Seven s and d bosons between the U(5) and O(6) limits: the lowest L = 2 level

In the interacting boson model of a nucleus, seven bosons occupy one s and five d states. With n_d the number of d bosons, d̃_m = (−1)^m d_(−m) and T_k = [d† × d̃] coupled to rank k,
H = 25 n_d − Q·Q − 2 T₃·T₃, Q = d†s + s†d̃,
in units of the quadrupole strength. Bound E, the lowest energy with angular momentum L = 2.

After allowing for any numerical error, bounds are rounded outwards (lower ones down, upper ones up), and gaps come from the printed numbers. In the pair matrices, diagonal elements are rounded down, and the others away from zero.

Q is a generator of O(6), and Q·Q = σ(σ + 4) − τ(τ + 3) in the labels of O(6) and O(5). Also T₃·T₃ = τ(τ + 3)/2 − L(L + 1)/10. So at L = 2, H = f − σ(σ + 4), with f = 25 n_d + 1.2, and E is at least the sum of the parts' minima. This L allows τ = 1, 2, 4, 5, 7 with n_d = τ, τ + 2, …, and f is least at n_d = 1, τ = 1. With σ ≤ 7, E ≥ 26.2 − 77 ≥ −50.80. The two parts both conserve τ, and together are tridiagonal in n_d, since σ(σ + 4) = 7·11 − P†P with P = d̃·d̃ − s². At τ = 1 the diagonal is (−20.8, 25.2, 87.2, 165.2) and the off-diagonal −(√420, √432, √132), with no eigenvalue below −29.11. Next, τ = 2 has none below −11.99, τ = 4 none below 28.03 and τ = 5 none below 50.43, nor does the remaining τ. So E ≥ −29.11, which is sharp up to rounding, as these matrices are all of H.

H is also a sum over 21 pairs, once one-body terms are shared among 6 partners. On the pair states (s², d²) of spin 0, (sd, d²) of spin 2 and d² of spin 4, the pair Hamiltonian, rounded so that its lowest eigenvalues can only fall, is [−1.6667, −4.4722; −4.4722, 12.6666], [0.7, 0; 0, 3.8666] and 6.6666, with lowest eigenvalues ≥ −2.9477, 0.7 and 6.6666. So E ≥ 21·(−2.9477) ≥ −61.91. Fixing ⟨L·L⟩ = 6 gives −46.79. That optimum is no state, since its unrounded moments give ⟨T₃·T₃⟩ ≈ −0.68.

Squares of one-body operators can't be negative, so they can be subtracted from H first, as can any multiple of L·L − 6, which vanishes in this sector. The best choice, rounded, is O₁†·O₁ + 0.83 (L·L − 6), with O₁ = −0.3 d†s + 1.2 s†d̃. The pair matrices become [−1.5796, −2.8622; −2.8622, 20.7238], [−1.7379, 0; 0, 6.9438] and −1.8762, with lowest eigenvalues ≥ −1.9411, −1.7379 and −1.8762. So E ≥ 21·(−1.9411) ≥ −40.77. Unrounded, the bound is −40.24. Reoptimized, it falls to −44.87 without the squares of rank 2, while any other one kind can be left out to these digits.

The lowest L = 2 states of the three symmetry limits, and diagonalization (64 states), give upper bounds. The relaxations' moments are uncertified.
source | bound on E | ⟨n_d⟩ | ⟨n_d²⟩ | ⟨Q·Q⟩ | ⟨T₃·T₃⟩
U(5) vibrator | ≤ −20.79 | 1.00 | 1.00 | 43.00 | 1.40
O(6) γ-soft rotor | ≤ −3.92 | 2.87 | 10.11 | 73.00 | 1.40
SU(3) rotor | ≤ 39.76 | 4.38 | 20.94 | 60.73 | 4.56
diagonalization | ≤ −29.10 | 1.30 | 2.23 | 58.78 | 1.40
with squares (30 ms) | ≥ −40.24 | 0.61 | 2.37 | 54.92 | 0.33
pairs and L·L (20 ms) | ≥ −46.79 | 0.63 | 4.42 | 63.91 | −0.68
So −29.11 ≤ E ≤ −29.10, with the lower bound from the tridiagonal matrices. Relative to the quadrupole energy 58.78, the gaps are 37% for the separate Casimirs, 30% for pairs with ⟨L·L⟩ fixed and 19% with squares. Those last two fix only the mean of L·L, and mixing 1/35 of the true L = 14 level into the L = 0 one meets that at the energy (1/35)·140.00 + (34/35)·(−44.92) ≈ −39.64, which no positivity condition could exclude.

Two lower bounds and the upper bound, for even L up to 8:
L | tridiagonal | with squares | E ≤
0 | −44.93 | −45.05 | −44.92
2 | −29.11 | −40.24 | −29.10
4 | −9.19 | −28.62 | −9.18
6 | 14.35 | −10.34 | 14.36
8 | 41.23 | 14.74 | 41.24
E(2) − E(0) lies between 15.81 and 15.83, and the ratio [E(4) − E(0)]/[E(2) − E(0)] between 2.25 and 2.27, which excludes a harmonic vibrator's 2 and a rigid rotor's 10/3.